Cutting the dianion of chrysene into fragments: lower bounds in the Hubbard model

The neutral parent is C₁₈H₁₂, with the SMILES c1ccc2c(c1)ccc1c3ccccc3ccc21. Its 18 carbons, numbered in that order, have one π orbital each, and the 21 bonds are 1–2–3–4–5–6, 7–8–…–18, 1–6, 4–18, 5–7, 9–18 and 10–15. The Hamiltonian is H = −t Σ hᵢⱼ + U Σ nᵢ↑nᵢ↓, where hᵢⱼ = Σσ (c†ᵢσ cⱼσ + h.c.) hops along a bond. Here t = 1 and U = 4, so energies are in units of t.

We bound E₀, the lowest energy of this finite lattice model with 20 π electrons, using interacting pieces of at most six atoms.

Bounds are rounded outwards (lower ones down, upper ones up). Gaps and percentages come from the printed numbers.

From above, the best determinant found, which breaks spin symmetry with |n↑ − n↓| up to 0.74, gives −3.304 and a matrix-product state of bond dimension 200 gives E₀ ≤ −6.015, with a hopping energy of −20.3. For a lower bound, put xᵢ = nᵢ − 1 and qᵢ = xᵢ²/2. Since Σxᵢ = 2, the on-site terms equal 4Σqᵢ + 4, and any multiple μ(Σxᵢ − 2) can be subtracted. If H is cut into pieces, E₀ is at least the sum of their lowest eigenvalues, each taken over all electron numbers N and spins S (Anderson's bound).

Start with the stars (an atom and its neighbours). Each term is shared equally among those of the 18 pieces that contain it. Here μ = 1.2, which leaves a constant of 6.4. Like pieces share a row.

piece | how many | N, S | energy ≥
−0.5(h₁₂ + h₂₃) + (4/3)(q₁ + q₂ + q₃) − 0.4(x₁ + x₂ + x₃) | 4 | 4, 0 | −0.817
−0.5(h₁₆ + h₅₆) + (4/3)(q₁ + q₆) + q₅ − 0.4(x₁ + x₆) − 0.3x₅ | 8 | 4, 0 | −0.853
−0.5(h₃₄ + h₄₅ + h₄,₁₈) + (4/3)q₃ + q₄ + q₅ + q₁₈ − 0.4x₃ − 0.3(x₄ + x₅ + x₁₈) | 4 | 5, 1/2 | −1.147
−0.5(h₄₅ + h₅₆ + h₅₇) + q₄ + q₅ + (4/3)(q₆ + q₇) − 0.3(x₄ + x₅) − 0.4(x₆ + x₇) | 2 | 5, 1/2 | −1.118

So E₀ ≥ 6.4 − 4×0.817 − 8×0.853 − 4×1.147 − 2×1.118 = −10.516. The pieces' ground states disagree: ⟨h₃₄⟩ is 0.84 in {3, 4, 5, 18} but 1.30 in {2, 3, 4} (the symmetry-averaged trial state has 1.09), and ⟨q₃⟩ is 0.075 in {3, 4, 5, 18} but 0.225 in {1, 2, 3} (the trial state has 0.133). Moving a little of a term to the piece where it contributes the higher energy raises the sum.

The next table tunes the shares, then adds a free-electron piece that spans the whole graph (its minimum is −Σ|one-electron levels|), and then lets overlapping pieces trade terms Sᵢ·Sⱼ, xᵢxⱼ and longer hops that cancel in the sum. Each entry has its own tuned μ.

pieces | how many | atoms in each | equal | tuned | free piece | trades | gap/hopping energy | seconds
bonds | 21 | 2 | −18.96 | −18.78 | −13.07 | −13.07 | 35% | 2.7
stars | 18 | 3–4 | −10.37 | −9.36 | −9.36 | −8.87 | 14% | 3.9
connected triples | 30 | 3 | −12.16 | −11.40 | −10.58 | −9.77 | 18% | 6.1
hexagons | 4 | 6 | −8.60 | −8.50 | −8.28 | −8.08 | 10% | 8.2
connected sets of four | 50 | 4 | −11.67 | −8.73 | −8.73 | −8.41 | 12% | 24
bonds with all their neighbours | 21 | 4–6 | −10.13 | −8.35 | −8.35 | −7.86 | 9.1% | 32

For the bonds with all their neighbours, the three steps remove 43%, 0% and 12% of the equal shares' gap.

Here is a whole certificate on the hexagons, with the shares from the column “trades” rounded. Here μ = 1.4, which leaves a constant of 6.8. Copies are images under the twofold symmetry of H. A piece's slack is its mean in the symmetry-averaged trial state less its bound.

piece | copies | N, S | energy ≥ | slack
−(h₁₂ + h₁₆ + h₂₃) − 0.02h₁₃ − 0.09h₁₄ − 0.07(h₁₅ + h₂₅) − 0.06h₂₄ − 0.78h₃₄ + 0.15h₃₅ − 0.39h₄₅ + 0.13h₄₆ − 0.85h₅₆ + 4(q₁ + q₂ + q₃ + q₆) + 2.08q₄ + 1.95q₅ − 1.39x₁ − 1.4(x₂ + x₆) − 1.36x₃ − 0.52x₄ − 0.59x₅ − 0.09x₄x₅ + 0.04S₄·S₅ | 2 | 7, 1/2 | −3.104 | 0.224
−0.37h₄₅ + 0.14h₄₇ − 0.05h₄₈ + 0.09h₄₉ − 0.55h₄,₁₈ − 0.85h₅₇ − 0.06h₅₈ − 0.11h₅₉ + 0.11h₅,₁₈ − h₇₈ − 0.04(h₇₉ + h₇,₁₈) − 0.79h₈₉ + 0.12h₈,₁₈ − 0.38h₉,₁₈ + 1.92q₄ + 2.05q₅ + 4(q₇ + q₈) + 2.13q₉ + 1.87q₁₈ − 0.62(x₄ + x₅) − 1.4x₇ − 1.36x₈ − 0.61x₉ − 0.57x₁₈ + 0.09x₄x₅ − 0.04S₄·S₅ | 2 | 6, 0 | −2.446 | 0.474
0.02(h₁₃ + h₁₁,₁₃) + 0.09(h₁₄ + h₁₀,₁₃) + 0.07(h₁₅ + h₂₅ + h₁₂,₁₅ + h₁₃,₁₅) + 0.06(h₂₄ + h₅₈ + h₁₀,₁₂ + h₁₅,₁₇) − 0.22(h₃₄ + h₁₀,₁₁) − 0.15(h₃₅ + h₅₆ + h₅₇ + h₁₁,₁₅ + h₁₄,₁₅ + h₁₅,₁₆) − 0.24(h₄₅ + h₉,₁₈ + h₁₀,₁₅) − 0.13(h₄₆ + h₁₀,₁₄) − 0.14(h₄₇ + h₁₀,₁₆) + 0.05(h₄₈ + h₁₀,₁₇) − 0.09(h₄₉ + h₁₀,₁₈) − 0.45(h₄,₁₈ + h₉,₁₀) + 0.11(h₅₉ + h₁₅,₁₈) − 0.11(h₅,₁₈ + h₉,₁₅) + 0.04(h₇₉ + h₇,₁₈ + h₉,₁₆ + h₁₆,₁₈) − 0.21(h₈₉ + h₁₇,₁₈) − 0.12(h₈,₁₈ + h₉,₁₇) − 0.01(x₁ + x₁₃) − 0.04(x₃ + x₈ + x₁₁ + x₁₇) − 0.26(x₄ + x₁₀) − 0.19(x₅ + x₁₅) − 0.22(x₉ + x₁₈) | 1 | free | −3.799 | 0.688

So E₀ ≥ 6.8 − 2×3.104 − 2×2.446 − 3.799 = −8.099. The slacks of all copies add up to 2.084, which is this certificate's gap, and 45% of that lies in the piece on {4, 5, 7, 8, 9, 18} and its image. The best entry in the table of all the cuts gives −7.86 ≤ E₀ ≤ −6.015.